Sharing the kinetic energy among the terms of the potential r^(3/2) + 10r³ + r⁶ in four dimensions

In the continuum in four dimensions, H = −∇² + V(r) (ħ = 1, mass ½), with V(r) = r^(3/2) + 10r³ + r⁶. Bound the lowest level E for ℓ = 0, ℓ = 2 and ℓ = 4 by splitting H into three one-term problems. Errors, in brackets, are relative to the kinetic energy.

Bounds are rounded outwards (lower ones down, upper ones up), and the scaled levels ε are rounded down. Errors come from the printed numbers.

Give each term a share x of T = −∇². The lowest level of a sum is at least the sum of the lowest levels, which by scaling are x^(3/7) ε for r^(3/2), 10^(2/5) x^(3/5) ε for 10r³ and x^(3/4) ε for r⁶. Each ε is the level for coefficients of unit size. It depends on λ, where the centrifugal term is (λ² − ¼)/r². Validated node counts bound ε from below. The best shares make ⟨T⟩ equal in the pieces' own ground states. Next, λ²/r² can have its own shares y, so that a piece's kinetic part is proportional to x(−d²/dr² − 1/(4r²)) + yλ²/r², and its own λ is λ√(y/x). The best y make the pieces agree on ⟨1/r²⟩ too. Moments are uncertified, as is a piece's slack, which is its energy in the true state minus its lowest level. Errors are measured from the middle of the true level's interval.

For ℓ = 0, λ = 1, and the true level has 13.03695 < E < 13.03696, ⟨T⟩ ≈ 7.86 and ⟨1/r²⟩ ≈ 3.72. With ε = 3.49335, 4.78991 and 6.29849, equal shares give 2.182 + 6.224 + 2.763, or E ≥ 11.16 (24%), and ⟨T⟩ ≈ 2.80, 11.2 and 6.22. Shares 0.0551, 0.8129 and 0.132 give 1.0086 + 10.6255 + 1.3793, or E ≥ 13.013 (0.30%), with ⟨T⟩ ≈ 7.85, 7.84 and 7.84, and ⟨1/r²⟩ ≈ 4.04, 3.75 and 3.43. With both kinds of share:
term | x | y | own λ | ε | level | ⟨1/r²⟩ | share of slack
r^(3/2) | 0.047 | 0.0647 | 1.1733 | 3.75863 | 1.0137 | 3.72 | 19%
10r³ | 0.803 | 0.8223 | 1.0119 | 4.82272 | 10.6199 | 3.72 | 11%
r⁶ | 0.15 | 0.113 | 0.86795 | 5.75991 | 1.3883 | 3.72 | 70%
This sums to E ≥ 13.021 (0.20%), so y removes 33% of the error. The radial function exp(−½(r/b)²) has ⟨H⟩ ≈ 2/b² + 1.60836b^(3/2) + 33.2335b³ + 24b⁶. At b = 0.503 that is 7.9049 + 0.5738 + 4.2294 + 0.3887, so E ≤ 13.097 (0.76%). The radial function exp(−½(r/b)^2.3) has ⟨H⟩ ≈ 2.567087/b² + 1.34749b^(3/2) + 22.72056b³ + 10.3021b⁶. At b = 0.571 that is 7.87351 + 0.58141 + 4.22987 + 0.35706, so E ≤ 13.0419 (0.063%).

For ℓ = 2, λ = 3, and the true level has 29.23768 < E < 29.23769, ⟨T⟩ ≈ 18.0 and ⟨1/r²⟩ ≈ 1.45. With ε = 6.4089, 10.6924 and 16.0508, equal shares give 4.00 + 13.89 + 7.04, or E ≥ 24.9 (24%), and ⟨T⟩ ≈ 5.15, 25.0 and 15.8. Shares 0.0374, 0.7616 and 0.201 give 1.5673 + 22.8093 + 4.8183, or E ≥ 29.194 (0.24%), with ⟨T⟩ ≈ 18.0, 18.0 and 18.0, and ⟨1/r²⟩ ≈ 1.52, 1.46 and 1.38. With both kinds of share:
term | x | y | own λ | ε | level | ⟨1/r²⟩
r^(3/2) | 0.028 | 0.0412 | 3.6391 | 7.2903 | 1.5749 | 1.45
10r³ | 0.722 | 0.7738 | 3.1058 | 11.0238 | 22.7748 | 1.45
r⁶ | 0.25 | 0.185 | 2.5807 | 13.7785 | 4.8714 | 1.45
This sums to E ≥ 29.221 (0.093%), so y removes 62% of the error. The radial function r² exp(−½(r/b)^2.3) has ⟨H⟩ ≈ 5.521286/b² + 2.18347b^(3/2) + 53.5956b³ + 42.9253b⁶. At b = 0.554 that is 17.98957 + 0.90035 + 9.11294 + 1.24100, so E ≤ 29.2439 (0.035%).

For ℓ = 4, λ = 5, and the true level has 47.60123 < E < 47.60124, ⟨T⟩ ≈ 29.8 and ⟨1/r²⟩ ≈ 0.965. With ε = 9.1124, 17.2122 and 28.3157, equal shares give 5.69 + 22.36 + 12.42, or E ≥ 40.4 (24%), and ⟨T⟩ ≈ 7.32, 40.3 and 27.9. Shares 0.0287, 0.7113 and 0.26 give 1.98941 + 35.24261 + 10.30997, or E ≥ 47.541 (0.20%), with ⟨T⟩ ≈ 29.7, 29.7 and 29.7, and ⟨1/r²⟩ ≈ 1.00, 0.973 and 0.935. With both kinds of share:
term | x | y | own λ | ε | level | ⟨1/r²⟩
r^(3/2) | 0.02 | 0.0308 | 6.2048 | 10.6758 | 1.9965 | 0.965
10r³ | 0.65 | 0.7232 | 5.2740 | 18.1428 | 35.1927 | 0.965
r⁶ | 0.33 | 0.246 | 4.3170 | 23.8764 | 10.3957 | 0.965
This sums to E ≥ 47.584 (0.058%), so y removes 71% of the error. The radial function r⁴ exp(−½(r/b)^2.4) has ⟨H⟩ ≈ 9.59198/b² + 2.67164b^(3/2) + 77.0254b³ + 77.9689b⁶. At b = 0.567 that is 29.83611 + 1.14065 + 14.04052 + 2.59072, so E ≤ 47.6080 (0.023%).